Eight spin-½ electrons on Haldane's sphere at 2l = 17 with Coulomb repulsion, total spin 2

N = 8 spin-½ electrons share the 18 orbitals of one Landau level on a sphere, a finite shell with l = 17/2. That is the value 2l = (5/2) N − 3 of Halperin's singlet ν = 2/5 state. With n_m the number of pairs of angular momentum 2l − m (spin triplets for odd m, singlets otherwise), and Haldane's pseudopotentials V_m as coefficients,
H = 0.9344 n₀ + 0.474 n₁ + 0.3608 n₂ + 0.3053 n₃ + 0.2714 n₄ + 0.2482 n₅ + 0.2314 n₆ + 0.2186 n₇ + 0.2087 n₈ + 0.2008 n₉ + 0.1945 n₁₀ + 0.1895 n₁₁ + 0.1855 n₁₂ + 0.1823 n₁₃ + 0.1799 n₁₄ + 0.1781 n₁₅ + 0.177 n₁₆ + 0.1764 n₁₇.
These are the rounded values for 1/r (in units of e²/εℓ) in the n = 0 Landau level, with r the chord in magnetic lengths ℓ and radius √(17/2). There is no neutralizing background. Bound the lowest energy E with total spin S = 2.

Bounds are rounded outwards (lower ones down, upper ones up), and the certificate's constant down. Gaps come from the printed numbers, and the shares of the excess are rounded to sum to 100%.

The 18 numbers n_m ≥ 0 sum to 28, of which S(S + 1)/2 + 3N(N − 2)/8 = 21 are triplets. Spread evenly over the pair states they give 8.775, the mean energy of all 2,267,460 states with S = S_z = 2. The best S = 2 vector in 86,408 occupation states (20 s) gives E ≤ 7.210. Gaps to the upper bound are given as shares of the 1.565 gained below that mean.

Minimizing ⟨H⟩ over mean n_m, under conditions that every state obeys, bounds E from below. The rank-k density multipole has the square G_k = 8 + 2 Σ R_k(m) n_m ≥ 0, where the 6j symbol in R_k(m) = 18(−1)^m{17/2 17/2 17−m; 17/2 17/2 k} makes it a polynomial in x = (17 − m)(18 − m)/161.5 − 1: R₁ = x, R₂ = (969 x² + 6 x − 323)/640. The spin density gives G′_k = 24 + 2 (Σ_triplet − 3 Σ_singlet) R_k n_m ≥ 0.
With G₁ alone, the minimum 6.623 has n₅ = 321/23, n₆ = 7 and n₇ = 162/23, where R₁ ≈ −0.034, −0.183, −0.319 and G₁ = 0.
With G₁ and G₂ alone, the minimum 6.969 has n₃ ≈ 5.21, n₄ = 7, n₅ ≈ 9.67 and n₁₇ ≈ 6.12, where R₂ ≈ −0.365, −0.479, −0.503, 1.000 and G₁ = G₂ = 0.
With G₁, …, G₃ alone, the minimum 7.049 has n₃ ≈ 9.79, n₄ = 7, n₅ ≈ 0.499, n₉ ≈ 0.595 and n₁₁ ≈ 10.11, where R₃ ≈ −0.402, −0.205, 0.036, 0.416, 0.110 and G₁ = G₂ = G₃ = 0.
With G₁, …, G₁₀ alone, the minimum 7.050 has n₃ ≈ 9.88, n₄ = 7, n₅ ≈ 0.203, n₉ ≈ 1.75, n₁₁ ≈ 8.47 and n₁₃ ≈ 0.704, where R₉ ≈ −0.352, 0.223, 0.197, 0.300, −0.327, 0.175 and G₁ = G₂ = G₃ = G₉ = 0.
Each row gives the bound, and the multipole that its minimum violates most (relative to its constant term), both from unrounded n_m.
conditions | E ≥ | gap | worst multipole | time
G_k, k ≤ 1 | 6.623 | 38% | G₂ = −17 | 2 ms
G_k, k ≤ 2 | 6.969 | 15% | G₇ = −11 | 3 ms
G_k, k ≤ 3 | 7.049 | 10% | G₉ = −1.8 | 3 ms
G_k, k ≤ 4 | 7.049 | 10% | G₉ = −1.8 | 4 ms
G_k, k ≤ 5 | 7.049 | 10% | G₉ = −1.8 | 4 ms
G_k, k ≤ 6 | 7.049 | 10% | G₉ = −1.8 | 4 ms
G_k, k ≤ 8 | 7.049 | 10% | G₉ = −1.9 | 6 ms
G_k, k ≤ 10 | 7.050 | 10% | all ≥ 0 | 7 ms
all G_k, G′_k | 7.050 | 10% | all ≥ 0 | 60 ms
Onsager's choice, subtracting the potential's own multipole expansion, gives 5.779 (gap 91%).

A rounded certificate for the full linear program subtracts
0.083 G₁ + 0.035 G₂ + 0.009 G₃ + 0.001 (triplets − 21)
from H, leaving the constant −0.99500 and pair energies ≥ 0.28713. So E ≥ 28·0.28713 − 0.99500 ≥ 7.044. The best trial state's excess of 0.166 over that sits, by unrounded values, in n₁ (40%), G₂ (20%), G₃ (16%), n₂ (12%) and G₁ (4%), with the other 8% in smaller terms. The unrounded certificate, which isn't printed, proves the stronger 7.050.

For cubic O, O†O + OO† has no three-body part, so it constrains the n_m too. Its positivity for O = a†a†a† (T1: 46 blocks up to 6×6, 0.1 s) leaves the bound as it is. Adding O = a†a†a (T2: 51 blocks up to 18×18, 0.4 s) gives 7.101 (gap 7.0%). In all, 7.101 ≤ E ≤ 7.210, with the lower bound from the run with T2, whose own certificate isn't printed.

The mean n_m for m ≤ 9 at each optimum, and the structure factor from all the unrounded n_m (uncertified):
m | x | spread evenly | linear program | + T1, T2 | best trial
0 | 0.89 | 1.43 | 0 | 0.00 | 0.0003
1 | 0.68 | 4.53 | 0 | 0.00 | 1.07
2 | 0.49 | 1.27 | 0 | 1.88 | 1.86
3 | 0.30 | 3.98 | 9.88 | 9.28 | 7.11
4 | 0.13 | 1.11 | 7.00 | 1.67 | 1.46
5 | −0.03 | 3.43 | 0.20 | 3.06 | 3.54
6 | −0.18 | 0.94 | 0 | 0.42 | 0.93
7 | −0.32 | 2.88 | 0 | 1.36 | 2.38
8 | −0.44 | 0.78 | 0 | 0.77 | 0.82
9 | −0.55 | 2.33 | 1.75 | 2.38 | 2.49
G_k/8 for k = 1, …, 12, linear program: 0, 0, 0, 0.67, 3.29, 0.98, 0.02, 0.62, 0, 1.16, 1.44, 0.60.
+ T1, T2: 0.00, 0.04, 0.18, 0.79, 2.26, 1.32, 0.87, 0.61, 0.42, 0.56, 0.62, 0.72.
Best trial: 0.01, 0.12, 0.37, 0.95, 1.57, 1.22, 0.91, 0.71, 0.62, 0.63, 0.69, 0.76.

The same conditions, spin by spin:
S | E ≥ | E ≤
0 | 7.102 | 7.156
1 | 7.101 | 7.190
2 | 7.101 | 7.210
3 | 7.100 | 7.231
4 | 7.137 | 7.257
No spin is excluded for the ground state. A Zeeman term −B S_z forces S = 4 when B > 0.157.